Casimir bounds for a Heisenberg magnet on a graph of twelve sites and 16 bonds

Site i has spin sᵢ and spin vector Sᵢ (ħ = 1). Enclose the lowest eigenvalue E₀ of
  (a) H = 2S₁·S₂ + 3S₁·S₃ + S₂·S₄ + 3S₂·S₅ + S₃·S₅ + 2S₃·S₆ + S₄·S₇ + 3S₅·S₇ + 2S₅·S₈ + S₆·S₈ + 3S₆·S₉ + 2S₆·S₁₀ + 3S₇·S₁₁ + 3S₈·S₁₁ + S₈·S₁₂ + S₁₀·S₁₂, with spin 1/2 on sites 1, 4, 5, 9, 11 and 12; 1 on sites 2, 3, 6, 7, 8 and 10
  (b) H = 3S₁·S₂ + S₁·S₃ + S₂·S₄ + S₂·S₅ + S₃·S₅ + S₃·S₆ + S₄·S₇ + 3S₅·S₇ + 3S₅·S₈ + S₆·S₈ + S₆·S₉ + S₆·S₁₀ + S₇·S₁₁ + S₈·S₁₁ + S₈·S₁₂ + S₁₀·S₁₂, with spin 1/2 on sites 1, 4, 6, 9 and 12; 1 on sites 2, 3, 5, 7, 8, 10 and 11
  (c) H = 3S₁·S₂ + 3S₁·S₃ + 3S₂·S₄ + S₂·S₅ + 3S₃·S₅ + S₃·S₆ + 5S₄·S₇ + S₅·S₇ + 3S₅·S₈ + 5S₆·S₈ + 3S₆·S₉ + S₆·S₁₀ + 5S₇·S₁₁ + 3S₈·S₁₁ + 5S₈·S₁₂ + 5S₁₀·S₁₂, with all spins 1/2

Bounds are rounded outwards (lower ones down, upper ones up). Percentages come from the rounded numbers as printed.

(a) Giving each term its own lowest eigenvalue, E₀ ≥ −37. Larger blocks can do better, and the addition of angular momenta solves some of them.

If the spins of two groups of sites add up to p ≥ q, the scalar product of their spin vectors is at least −q(p + 1). Allowing stars (a site with some of its neighbours), write H as the sum of the left sides in
  S₁·S₃ ≥ −(1/2)·2 = −1
  S₆·S₉ ≥ −1
  2S₁·(S₂ + S₃) ≥ −2·(1/2)·3 = −3
  S₄·(S₂ + S₇) ≥ −(1/2)·3 = −3/2
  S₅·(S₂ + S₇) ≥ −3/2
  S₅·(S₂ + S₇ + S₈) ≥ −(1/2)·4 = −2
  S₅·(S₂ + S₃ + S₇ + S₈) ≥ −(1/2)·5 = −5/2
  S₆·(S₃ + S₉ + S₁₀) ≥ −1·(7/2) = −7/2
  S₆·(S₃ + S₈ + S₉ + S₁₀) ≥ −1·(9/2) = −9/2
  3S₁₁·(S₇ + S₈) ≥ −3·(1/2)·3 = −9/2
  S₁₂·(S₈ + S₁₀) ≥ −3/2
The shared terms add up: 1 + 2 = 3 for S₁·S₃; 1 + 1 + 1 = 3 for S₆·S₉, S₂·S₅, S₅·S₇; 1 + 1 = 2 for S₅·S₈, S₃·S₆, S₆·S₁₀. So E₀ ≥ −53/2 = −26.5. Allowing bipartite blocks (two groups with every bond between them) gains nothing.

For an upper bound, take the state with
  S₂ + S₃ (spin 2) and S₁ coupled to spin 3/2 up, with scalar product −3/2 and ⟨S₁ᶻ⟩ = −3/10, ⟨S₂ᶻ⟩ = ⟨S₃ᶻ⟩ = 9/10
  S₅ + S₁₁ (spin 1) and S₇ + S₈ (spin 2) coupled to spin 1 up, with scalar product −3 and ⟨S₅ᶻ⟩ = ⟨S₁₁ᶻ⟩ = −1/4, ⟨S₇ᶻ⟩ = ⟨S₈ᶻ⟩ = 3/4
  S₉ + S₁₀ (spin 3/2) and S₆ coupled to spin 1/2 up, with scalar product −5/2 and ⟨S₆ᶻ⟩ = −1/3, ⟨S₉ᶻ⟩ = 5/18, ⟨S₁₀ᶻ⟩ = 5/9
  S₁₂ᶻ = S₄ᶻ = −1/2
In a group of sites at its largest spin p, Sᵢ acts as sᵢ/p times the group's spin, and an inner bond gives sᵢsⱼ. The moments follow from a rule: if spins p and q are coupled to total spin S with Sᶻ = S, the first has the mean z component [S(S+1) + p(p+1) − q(q+1)]/(2S + 2). A bond between separate factors of the state gives ⟨Sᵢᶻ⟩⟨Sⱼᶻ⟩. This gives ⟨H⟩ = 2·(−3/4) + 3·(−3/4) + (9/10)·(−1/2) + 3·(9/10)·(−1/4) + (9/10)·(−1/4) + 2·(9/10)·(−1/3) + (−1/2)·(3/4) + 3·(−3/4) + 2·(−3/4) + (−1/3)·(3/4) + 3·(−5/6) + 2·(−5/3) + 3·(−3/4) + 3·(−3/4) + (3/4)·(−1/2) + (5/9)·(−1/2) = −3791/180 ≤ −21.0611.

Hence −26.5 ≤ E₀ ≤ −21.0611, a gap of 26% of the trial energy's depth below the spectrum's mean (at 0).

(b) Term by term, E₀ ≥ −127/4.

Allowing stars, write H as the sum of the left sides in
  S₁·S₂ ≥ −1
  S₁₀·S₁₂ ≥ −1
  S₁·(S₂ + S₃) ≥ −3/2
  S₂·(S₁ + S₄) ≥ −1·2 = −2
  S₅·(S₇ + S₈) ≥ −1·3 = −3
  S₅·(S₂ + S₃ + S₇ + S₈) ≥ −1·5 = −5
  S₆·(S₃ + S₉ + S₁₀) ≥ −(1/2)·(7/2) = −7/4
  S₇·(S₄ + S₅ + S₁₁) ≥ −7/2
  S₈·(S₅ + S₆ + S₁₁ + S₁₂) ≥ −1·4 = −4
Here 1 + 1 + 1 = 3 for S₁·S₂, S₅·S₇, S₅·S₈. So E₀ ≥ −91/4 = −22.75. Allowing bipartite blocks gains nothing.

For an upper bound, take the state with
  S₁ + S₄ (spin 1) and S₂ coupled to spin 0, with scalar product −2
  S₁₂ and S₁₀ coupled to spin 1/2 up, with scalar product −1 and ⟨S₁₀ᶻ⟩ = 2/3, ⟨S₁₂ᶻ⟩ = −1/6
  S₅ + S₆ + S₁₁ (spin 5/2) and S₃ + S₇ + S₈ (spin 3) coupled to spin 1/2 up, with scalar product −10 and ⟨S₃ᶻ⟩ = ⟨S₇ᶻ⟩ = ⟨S₈ᶻ⟩ = 4/9, ⟨S₅ᶻ⟩ = ⟨S₁₁ᶻ⟩ = −1/3, ⟨S₆ᶻ⟩ = −1/6
  S₉ᶻ = 1/2
This gives ⟨H⟩ = 3·(−1) − 1 − 4/3 − 2/3 + 3·(−4/3) + 3·(−4/3) − 2/3 + (−1/6)·(1/2) + (−1/6)·(2/3) − 4/3 − 4/3 + (4/9)·(−1/6) − 1 = −2009/108 ≤ −18.6018.

Hence −22.75 ≤ E₀ ≤ −18.6018, a gap of 22% of the trial energy's depth below the spectrum's mean (at 0).

(c) Term by term, E₀ ≥ −75/2.

Allowing stars, write H as the sum of the left sides in
  S₆·S₉ ≥ −(1/2)·(3/2) = −3/4
  3S₁₀·S₁₂ ≥ −3·(1/2)·(3/2) = −9/4
  2S₂·(S₁ + S₄) ≥ −2·(1/2)·2 = −2
  S₂·(S₁ + S₄ + S₅) ≥ −(1/2)·(5/2) = −5/4
  3S₃·(S₁ + S₅) ≥ −3·(1/2)·2 = −3
  S₆·(S₈ + S₉) ≥ −1
  S₆·(S₃ + S₈ + S₉ + S₁₀) ≥ −3/2
  4S₇·(S₄ + S₁₁) ≥ −4·(1/2)·2 = −4
  S₇·(S₄ + S₅ + S₁₁) ≥ −5/4
  3S₈·(S₅ + S₆ + S₁₁ + S₁₂) ≥ −3·(1/2)·3 = −9/2
  2S₁₂·(S₈ + S₁₀) ≥ −2
Here 1 + 1 + 1 = 3 for S₆·S₉; 3 + 2 = 5 for S₁₀·S₁₂, S₈·S₁₂; 2 + 1 = 3 for S₁·S₂, S₂·S₄; 1 + 1 + 3 = 5 for S₆·S₈; 4 + 1 = 5 for S₄·S₇, S₇·S₁₁. So E₀ ≥ −47/2 = −23.5. Allowing bipartite blocks gains nothing.

For an upper bound, take the state with
  S₁ + S₅ (spin 1) and S₂ + S₃ (spin 1) coupled to spin 0, with scalar product −2
  S₄ + S₁₁ (spin 1) and S₇ coupled to spin 1/2 down, with scalar product −1 and ⟨S₄ᶻ⟩ = ⟨S₁₁ᶻ⟩ = −1/3, ⟨S₇ᶻ⟩ = 1/6
  S₈ + S₉ + S₁₀ (spin 3/2) and S₆ + S₁₂ (spin 1) coupled to spin 1/2 up, with scalar product −5/2 and ⟨S₆ᶻ⟩ = ⟨S₁₂ᶻ⟩ = −1/6, ⟨S₈ᶻ⟩ = ⟨S₉ᶻ⟩ = ⟨S₁₀ᶻ⟩ = 5/18
This gives ⟨H⟩ = 3·(−1/2) + 3·(−1/2) − 1/2 + 3·(−1/2) + 5·(−1/2) + 5·(−5/12) + 3·(−5/12) − 5/12 + 5·(−1/2) + 3·(5/18)·(−1/3) + 5·(−5/12) + 5·(−5/12) = −655/36 ≤ −18.1944.

Hence −23.5 ≤ E₀ ≤ −18.1944, a gap of 29% of the trial energy's depth below the spectrum's mean (at 0). Numerically (uncertified) E₀ ≈ −21.1527, so the upper bound has 56% of the slack.